Bose–Hubbard model on the chain of linked triangles at filling 2/3

Each site of the infinite chain of linked triangles (each triangle has a base AA and a tip B, and a link joins each base to the next) holds any number of bosons, n = b†b. An A site (2/3 of all) has 1 tip bond, 1 base bond and 1 link bond, and a B site has 2 tip bonds.
H = −Σ_tip K_ij − 3 Σ_base K_ij − 0.1 Σ_link K_ij + Σ u_i, with K_ij = b_i†b_j + h.c. and u = 15n(n − 1).
Bound e, the lowest energy per site at mean density ⟨n⟩ = 2/3.

Bounds and percentage ranges are rounded outwards (lower ends down, upper ends up), and the tail's coefficients down. Gaps and other percentages come from the printed numbers.

Anderson's bound writes H as a sum of overlapping cluster Hamiltonians h, each at least its lowest level. A chemical potential handles the density: replacing u by v = u − 1.73n shifts e by −173/150. Each h conserves N = Σ n, so small N can be diagonalized (levels at or near the minimum are rounded down, to certified floors). For the tail of large N, h is bounded by a sum of one-site floors, since ±K_ij ≤ n_i + n_j.
A tip bond, from A to B, has h = −K₁₂ + (10/41)v₁ + ½v₂. On |0, 2⟩, |1, 1⟩, |2, 0⟩ it is [13.27, −√2, 0; −√2, −1.2869512, −√2; 0, −√2, 1327/205]. For N = 0…2 the lowest levels are 0, −1.667719, −1.66656. For whole n the floor is (150/41)n² − 5.0805n ≥ 8n − 11.527 on A and 7.5n² − 9.365n ≥ 8n − 9.865 on B, so h ≥ 8N − 21.392, which is at least 2.608 from N = 3 on.
A base bond has h = −3K₁₂ + (30/41)(v₁ + v₂). On |1, 1⟩, |2, 0⟩ (symmetrized) it is [−519/205, −6; −6, 3981/205]. For N = 0…2 the lowest levels are 0, −4.265854, −4.06466. For whole n the floor is (450/41)n² − 15.242n ≥ 20n − 26.582 on each end, so h ≥ 20N − 53.164, which is at least 6.836 from N = 3 on.
A link bond has 1/30 times the h of a base bond.
So e ≥ 173/150 + 2/3 × (−1.667719) + 1/3 × (−4.265854) + 1/3 × (−0.142196) ≥ −1.42783.

Trial states bound e from above. The best Gutzwiller product of one-site states that was found has probabilities P(0), P(1), … ≈ 0.362, 0.631, 0.007, <0.001, … with |⟨b⟩| = 0.57 on A, and 0.293, 0.705, 0.002, <0.001, … with |⟨b⟩| = 0.51 on B. From its unrounded amplitudes, on-site energy 0.15873 and hopping −1.06235 give e ≤ −0.90362. Products of clusters of 2 and 1 sites, holding all the base bonds, give −1.10607. Matrix-product states of bond dimension 2, 4, 8 and 12 give −1.22178, −1.36340, −1.36341 and −1.36343.

In the table, a cluster's bonds first have equal weights within a class, each with its share of its ends. Then each u, n and bond gets its own weight. The chemical potential is optimized for every entry. Sectors up to the listed N (lower for a row's smaller clusters) are certified one by one, on symmetric states, which hold the lowest level by Perron–Frobenius. A star is all the bonds at one site. A double star is a bond and every bond that touches it. A star's rim is the bonds among its tips. 'With all neighbours' adds every adjacent site, and all bonds among them. A ball of radius 2 has the sites within two steps of one, and their bonds. An asterisk means that the tail's floor is reached, so a higher N could do better. Gaps from the reweighted bounds to −1.36343 are relative to T = 1.53, the size of the hopping energy in the matrix-product state.
clusters | sites | N ≤ | states in the largest sector | e ≥ (equal) | e ≥ (reweighted) | gap | seconds
bonds | 2, 2, 2 | 24 | 25 | −1.42733 | −1.40914 | 3.0% | 0.3
triangles + link bonds | 3, 2 | 5 | 12 | −1.39577 | −1.39577 | 2.1% | 0.06
stars | 4, 3 | 13 | 560 | −1.37781 | −1.36550 | 0.14% | 2
stars with their rims | 4, 3 | 13 | 560 | −1.36934 | −1.36542 | 0.13% | 2
triangles with all neighbours | 5 | 15 | 1956 | −1.36669 | −1.36534* | 0.12% | 1
double stars | 4, 5, 6 | 14 | 5832 | −1.37010 | −1.36501 | 0.10% | 4
bonds with all neighbours | 4, 5, 6 | 14 | 5832 | −1.36695 | −1.36501 | 0.10% | 4
balls of radius 2 | 7, 5 | 16 | 74613 | −1.36640 | −1.36462 | 0.078% | 46

For the balls of radius 2, leaving the weights of n, of u or of the bonds unoptimized gives −1.36485, −1.36528 or −1.36549. With all weights free, also making equivalent sites agree on every P(n) up to n = 4 gives −1.36374. Thus −1.36374 ≤ e ≤ −1.36343, and the Gutzwiller bound is too high by 30% to 31% of T.

With the hopping scaled by s, using reweighted double stars:
s | e ≥ | Gutzwiller e ≤ | its largest |⟨b⟩|
1/4 | −0.30815 | −0.19883 | 0.50
1/2 | −0.63863 | −0.41449 | 0.52
3/4 | −0.99117 | −0.64882 | 0.55
5/4 | −1.75906 | −1.18045 | 0.60
3/2 | −2.17206 | −1.48044 | 0.62
2 | −3.04887 | −2.15098 | 0.67
As e is concave in s, the true hopping energy at s = 1 is at least (−1.75906 + 1.36343)/0.25 = −1.58252 and at most (−1.36343 + 0.99117)/0.25 = −1.48904.